Power iteration with two-sided bounds for a lattice exciton on a ring of eight sites

The bonds ⟨ij⟩ are 1–2, 1–8, 2–3, 3–4, 4–5, 5–6, 6–7, 7–8. An electron hops with amplitude −t and a hole with −t′. They have energy U on the same site and V on bonded sites. Enclose the lowest eigenvalue E₀ for
  (a) t = 2; t′ = 1; U = −2; V = 0
  (b) t = 2; t′ = 1; U = −6; V = −2
  (c) t = 2; t′ = 1; U = −6; V = −1
  (d) t = 1; t′ = 2; U = −4; V = −2

Bounds are rounded outwards (lower ones down, upper ones up). Percentages come from the rounded numbers as printed.

(a) Let ψ depend on the particles' sites, in the order named. No off-diagonal element is positive, so by Perron–Frobenius some ground state is nonnegative and has every symmetry. Up to the site permutations (1 2 3 4 5 6 7 8) and (1 3)(4 8)(5 7), the amplitudes (with their weights) are ψ₁ on [1,1] (8), ψ₂ on [1,2] (16), ψ₃ on [1,3] (16), ψ₄ on [1,4] (16), ψ₅ on [1,5] (8). The weight w counts the configurations that share an amplitude. H is symmetric for the squared norm Σ wψ², and ⟨H⟩ = Σ wψ(Hψ)/Σ wψ². On the amplitudes, H acts as
  (Hψ)₁ = −2ψ₁ − 6ψ₂
  (Hψ)₂ = −3ψ₁ − 3ψ₃
  (Hψ)₃ = −3ψ₂ − 3ψ₄
  (Hψ)₄ = −3ψ₃ − 3ψ₅
  (Hψ)₅ = −6ψ₄

For any positive ψ, E₀ lies between the least and the greatest ratio Hψ/ψ (Collatz–Wielandt), taken entry by entry. A well-chosen constant minus H amplifies the ground state, at least for the first few steps. Apply 1 − H repeatedly, removing common factors. Each row gives valid bounds, rounded outwards, with the first entry that sets each, and the best are kept:
ψ | Hψ | least ratio | greatest ratio
(1, 1, 1, 1, 1) | (−8, −6, −6, −6, −6) | −8.0000 (ψ₁) | −6.0000 (ψ₂)
(9, 7, 7, 7, 7) | (−60, −48, −42, −42, −42) | −6.8572 (ψ₂) | −6.0000 (ψ₃)
(69, 55, 49, 49, 49) | (−468, −354, −312, −294, −294) | −6.7827 (ψ₁) | −6.0000 (ψ₄)
(537, 409, 361, 343, 343) | (−3528, −2694, −2256, −2112, −2058) | −6.5868 (ψ₂) | −6.0000 (ψ₅)
The last ψ has ⟨H⟩ = −63054288/9892160 ≤ −6.3741.

Hence −6.5868 ≤ E₀ ≤ −6.3741, a gap of 4.9% of the trial energy's depth below the best unsymmetrized configuration (at −2). Numerically (uncertified) E₀ ≈ −6.4012, so the lower bound has 87% of the slack.

(b) Now
  (Hψ)₁ = −6ψ₁ − 6ψ₂
  (Hψ)₂ = −3ψ₁ − 2ψ₂ − 3ψ₃
  (Hψ)₃ = −3ψ₂ − 3ψ₄
  (Hψ)₄ = −3ψ₃ − 3ψ₅
  (Hψ)₅ = −6ψ₄

Apply −2 − H repeatedly:
ψ | Hψ | least ratio | greatest ratio
(1, 1, 1, 1, 1) | (−12, −8, −6, −6, −6) | −12.0000 (ψ₁) | −6.0000 (ψ₃)
(5, 3, 2, 2, 2) | (−48, −27, −15, −12, −12) | −9.6000 (ψ₁) | −6.0000 (ψ₄)
(38, 21, 11, 8, 8) | (−354, −189, −87, −57, −48) | −9.3158 (ψ₁) | −6.0000 (ψ₅)
(278, 147, 65, 41, 32) | (−2550, −1323, −564, −291, −246) | −9.1727 (ψ₁) | −7.0975 (ψ₄)
The last ψ has ⟨H⟩ = −9623328/1066704 ≤ −9.0215.

Hence −9.1727 ≤ E₀ ≤ −9.0215, a gap of 5.0% of the trial energy's depth below the best unsymmetrized configuration (at −6). Numerically E₀ ≈ −9.0529, so the lower bound has 79% of the slack.

(c) Now
  (Hψ)₁ = −6ψ₁ − 6ψ₂
  (Hψ)₂ = −3ψ₁ − ψ₂ − 3ψ₃
  (Hψ)₃ = −3ψ₂ − 3ψ₄
  (Hψ)₄ = −3ψ₃ − 3ψ₅
  (Hψ)₅ = −6ψ₄

Apply −1 − H repeatedly:
ψ | Hψ | least ratio | greatest ratio
(1, 1, 1, 1, 1) | (−12, −7, −6, −6, −6) | −12.0000 (ψ₁) | −6.0000 (ψ₃)
(11, 6, 5, 5, 5) | (−102, −54, −33, −30, −30) | −9.2728 (ψ₁) | −6.0000 (ψ₄)
(91, 48, 28, 25, 25) | (−834, −405, −219, −159, −150) | −9.1649 (ψ₁) | −6.0000 (ψ₅)
(743, 357, 191, 134, 125) | (−6600, −3159, −1473, −948, −804) | −8.8830 (ψ₁) | −6.4320 (ψ₅)
The last ψ has ⟨H⟩ = −64612608/7451568 ≤ −8.6710.

Hence −8.8830 ≤ E₀ ≤ −8.6710, a gap of 7.9% of the trial energy's depth below the best unsymmetrized configuration (at −6). Numerically E₀ ≈ −8.7530, so the lower bound has 61% of the slack.

(d) Now
  (Hψ)₁ = −4ψ₁ − 6ψ₂
  (Hψ)₂ = −3ψ₁ − 2ψ₂ − 3ψ₃
  (Hψ)₃ = −3ψ₂ − 3ψ₄
  (Hψ)₄ = −3ψ₃ − 3ψ₅
  (Hψ)₅ = −6ψ₄

Apply −2 − H repeatedly:
ψ | Hψ | least ratio | greatest ratio
(1, 1, 1, 1, 1) | (−10, −8, −6, −6, −6) | −10.0000 (ψ₁) | −6.0000 (ψ₃)
(4, 3, 2, 2, 2) | (−34, −24, −15, −12, −12) | −8.5000 (ψ₁) | −6.0000 (ψ₄)
(26, 18, 11, 8, 8) | (−212, −147, −78, −57, −48) | −8.1667 (ψ₂) | −6.0000 (ψ₅)
(160, 111, 56, 41, 32) | (−1306, −870, −456, −264, −246) | −8.1625 (ψ₁) | −6.4390 (ψ₄)
(493, 324, 172, 91, 91) | (−3916, −2643, −1245, −789, −546) | −8.6704 (ψ₄) | −6.0000 (ψ₅)
The last ψ has ⟨H⟩ = −34118528/4296096 ≤ −7.9417.

Hence −8.1625 ≤ E₀ ≤ −7.9417, a gap of 5.6% of the trial energy's depth below the best unsymmetrized configuration (at −4). Numerically E₀ ≈ −7.9583, so the lower bound has 92% of the slack.